Frustrating spins 1 on an edge-capped tetrahedron

All 5 sites have spin s = 1. H = Σ J Sᵢ·Sⱼ over 8 bonds:
J = 4 on 1–3, 2–3, 3–4
J = −1 on 1–5, 2–5
J = x on 1–2, 1–4, 2–4
As x rises from 0, bound the first point x* at which the ground state's total spin changes.

Bounds are rounded outwards (lower ones down, upper ones up), and the intercepts and slopes of the states' lines are rounded up. Percentages come from the printed bounds.

Write H = A + xB. For x ≤ 0, Lieb–Mattis applies to the sublattices {1,2,4,5} and {3}, of spins 4×1 = 4 and 1, so S = 3. Let E be the lowest energy with S = 3, and F that of the other 5 sectors. Certified diagonalization (<0.1 s) gives, at x = 0:
S | multiplets | energy ≥ | slope ⟨B⟩ ≤
0 | 6 | −10.561 | −0.017
1 | 15 | −13.548 | 2.753
2 | 15 | −15.535 | 2.540
3 | 10 | −17.821 | 3.000
4 | 4 | −5.860 | 3.000
5 | 1 | 9.999 | 3.001

Split B into solvable pieces, with S(…) summing spins:
  0.5 S(1,2,4)² ≥ 0
Subtract the squares' s(s+1) terms, 1.5×2 = 3. So B ≥ −3. By Weyl, F ≥ −15.535 − 3x while E's state at x = 0 gives E ≤ −17.82 + 3x, so x* ≥ 2.285/6 ≥ 0.380.

E and F are concave, so they lie above their chords and below their states' lines ⟨A⟩ + x⟨B⟩. The spin holds while one of E's lines is under F's chords, and has changed once one of F's lines is under E's chords. A coarse scan first finds the spin changed at x = 1.5, so start there.
x = 1.5: E ≥ −13.324 with line −17.819 + 2.998x, and F ≥ −13.651 (S = 2) with line −14.028 + 0.252x.
  −17.819 + 2.998x minus F's chord is −2.284 at 0 and 0.329 at 1.5, so x* ≥ 1.5×2.284/2.613 ≥ 1.311.
  −14.028 + 0.252x minus E's chord is 3.793 at 0 and −0.326 at 1.5, so x* ≤ 1.5×3.793/4.119 ≤ 1.382.
x = 1.35: E ≥ −13.773 with line −17.819 + 2.998x, and F ≥ −13.695 (S = 2) with line −14.14 + 0.331x.
  [0, 1.35] is safe: at worst, at 1.35, −13.771 < −13.695.
  −17.819 + 2.998x minus F's chord is −0.0767 at 1.35 and 0.329 at 1.5, so x* ≥ 1.35 + 0.15×0.0767/0.4057 ≥ 1.3783.
  −14.14 + 0.331x minus E's chord is 0.07985 at 1.35 and −0.3195 at 1.5, so x* ≤ 1.35 + 0.15×0.07985/0.39935 ≤ 1.3800.

So 1.3783 ≤ x* ≤ 1.3800. The width is 0.12% of the lower end, and Weyl's bound reached 28% of that end. To first order in x, S = 0 would cross at (−10.561 + 17.821)/(3 + 0.017) ≈ 2.41. Classical spins start to cant near 1.33. Further diagonalization finds a ground state with S = 2 at x = 1.39, 1.5 and 2; S = 1 at x = 3, 5 and 10.